A two-dimensional donor in a lens-shaped cavity and an electric field

Hard parabolas keep an electron to r + z < 3 and r − z < 4, with H = −½∇² − 1/r + z, in effective atomic units. Enclose E, the lowest level that is odd in y, in the continuum (y, z) plane.

Bounds are rounded outwards (lower ones down, upper ones up), as are the least and greatest ratios before they are added. Gaps come from the printed numbers.

The cavity runs from z = −2 to 1.5, so the free atom gives E ≥ −2/9 − 2.

With ξ = r + z, η = r − z and ψ = y f(ξ)g(η), r(H − ε)ψ/ψ = α(ξ) + β(η) − 1, where
  αf = −ξf″ − 1.5f′ + (0.25ξ² − ½εξ)f,
  βg = −ηg″ − 1.5g′ + (−0.25η² − ½εη)g.
For positive f and g that vanish at the wall, min α + min β ≥ 1 proves E ≥ ε, and max α + max β ≤ 1 proves E ≤ ε, since (H − ε)ψ/ψ then has one sign (Barta). Put ξ = 3t in f and η = 4t in g, with derivatives in t from now on. When a quotient's numerator and denominator are expanded in t^j(1 − t)^(n − j), it is a weighted mean of the ratios of their coefficients.

At ε = 0:
  12αf = −4t f″ − 6f′ + 27t² f, and a finite α needs f″(1) = −(3/2)f′(1),
  f = (1 − t)(88 − 97t + 21t² + 37t³ − 28t⁴ + 7t⁵) = 88 − 185t + 118t² + 16t³ − 65t⁴ + 35t⁵ − 7t⁶,
  α = (1110 − 1250t + 454t² + 139t³ − 525t⁴ + 999t⁵ − 756t⁶ + 189t⁷)/[12(88 − 97t + 21t² + 37t³ − 28t⁴ + 7t⁵)],
  with ratios 1110/1056 ≈ 1.05114, 6520/6228 ≈ 1.04689, 16264/15444 ≈ 1.05310, 22509/21204 ≈ 1.06154, 18421/17640 ≈ 1.04427, 9358/8976 ≈ 1.04256, 2763/2604 ≈ 1.06106, 360/336 ≈ 1.07143.
  βg = −0.25t g″ − 0.375g′ − 4t² g, and a finite β needs g″(1) = −(3/2)g′(1),
  g = (1 − t)(9 + 10t + 7t² − t³ − 7t⁴ − 7t⁵ + 5t⁶) = 9 + t − 3t² − 8t³ − 6t⁴ + 12t⁶ − 5t⁷,
  β = (−0.375 + 3.375t − (93/8)t² + (91/8)t³ + 23.375t⁴ − 61.625t⁵ + 28t⁶ + 28t⁷ − 20t⁸)/(9 + 10t + 7t² − t³ − 7t⁴ − 7t⁵ + 5t⁶),
  with ratios −0.375/9 ≈ −0.04167, 0.375/82 ≈ 0.00457, 1.5/329 ≈ 0.00456, −8.5/755 ≈ −0.01126, −2.25/1073 ≈ −0.00210, 10.25/949 ≈ 0.01080, −16.875/499 ≈ −0.03382, 0.375/140 ≈ 0.00268, 0.5/16 ≈ 0.03125.
Since 1.0425 − 0.0417 > 1, E ≥ 0.

At ε = 0.08:
  6αf = −2t f″ − 3f′ − (0.72t − 13.5t²)f,
  f = (1 − t)(49 − 52t + 9t² + 22t³ − 16t⁴ + 4t⁵) = 49 − 101t + 61t² + 13t³ − 38t⁴ + 20t⁵ − 4t⁶,
  α = (303 − 342.28t + 118.94t² + 79.52t³ − 206.34t⁴ + 308.52t⁵ − 218.88t⁶ + 54t⁷)/[6(49 − 52t + 9t² + 22t³ − 16t⁴ + 4t⁵)],
  with ratios 303/294 ≈ 1.0306, 1778.72/1746 ≈ 1.0187, 4428.26/4356 ≈ 1.0166, 6145.02/6012 ≈ 1.0221, 5060.54/5022 ≈ 1.0077, 2584.82/2562 ≈ 1.0089, 759.24/744 ≈ 1.0205, 96.48/96 ≈ 1.0050.
  βg = −0.25t g″ − 0.375g′ − (0.16t + 4t²)g,
  g = (1 − t)(2 + 3t + 2t² − 2t³ + t⁴ − 4t⁵ + 2t⁶) = 2 + t − t² − 4t³ + 3t⁴ − 5t⁵ + 6t⁶ − 2t⁷,
  β = (−0.375 + 0.555t + 2.895t² − 14.445t³ + 24.57t⁴ − 18.41t⁵ − 3.36t⁶ + 15.68t⁷ − 8t⁸)/(2 + 3t + 2t² − 2t³ + t⁴ − 4t⁵ + 2t⁶),
  with ratios −0.375/2 ≈ −0.1875, −2.445/19 ≈ −0.1287, −3.72/79 ≈ −0.0471, −6.42/185 ≈ −0.0347, −11.055/266 ≈ −0.0416, −8.255/237 ≈ −0.0348, −11.04/125 ≈ −0.0883, −1.96/35 ≈ −0.0560, −0.89/4 ≈ −0.2225.
Since 1.031 − 0.034 < 1, E ≤ 0.08.

Polynomials fitted to flatten α and β do better, and are checked exactly. Numerical solutions guide the fits and each ε. The ranges are taken at ε ≈ E, and gaps are relative to the rise 0.261 above the free level. Degree 2 gave no enclosure.
degree | range of α | range of β | lower | upper | relative gap | seconds
3 | 0.15 | 1.5 | −1.2 | 0.5 | 6.5 | 0.2
4 | 0.065 | 0.27 | −0.09 | 0.24 | 1.3 | 0.1
6 | 0.0020 | 0.023 | 0.027 | 0.049 | 0.084 | 0.1
8 | 8.3e-5 | 0.0011 | 0.0379 | 0.0390 | 0.0042 | 0.2
11 | 9.8e-8 | 3.6e-6 | 0.0384531 | 0.0384564 | 1.3e-5 | 0.2
15 | 3.7e-12 | 3.4e-10 | 0.03845473224 | 0.03845473255 | 1.2e-9 | 0.3
α and β approach the separation constants 1.037 and −0.037 (uncertified).

Varying the coefficient of z:
coefficient of z | lower | upper
−1 | 0.52226 | 0.52227
0 | 0.42503 | 0.42504
1 | 0.03845 | 0.03846
2 | −0.60603 | −0.60602
E is concave in that coefficient, so at 1 the chords give −0.65 ≤ ⟨z⟩ ≤ −0.38.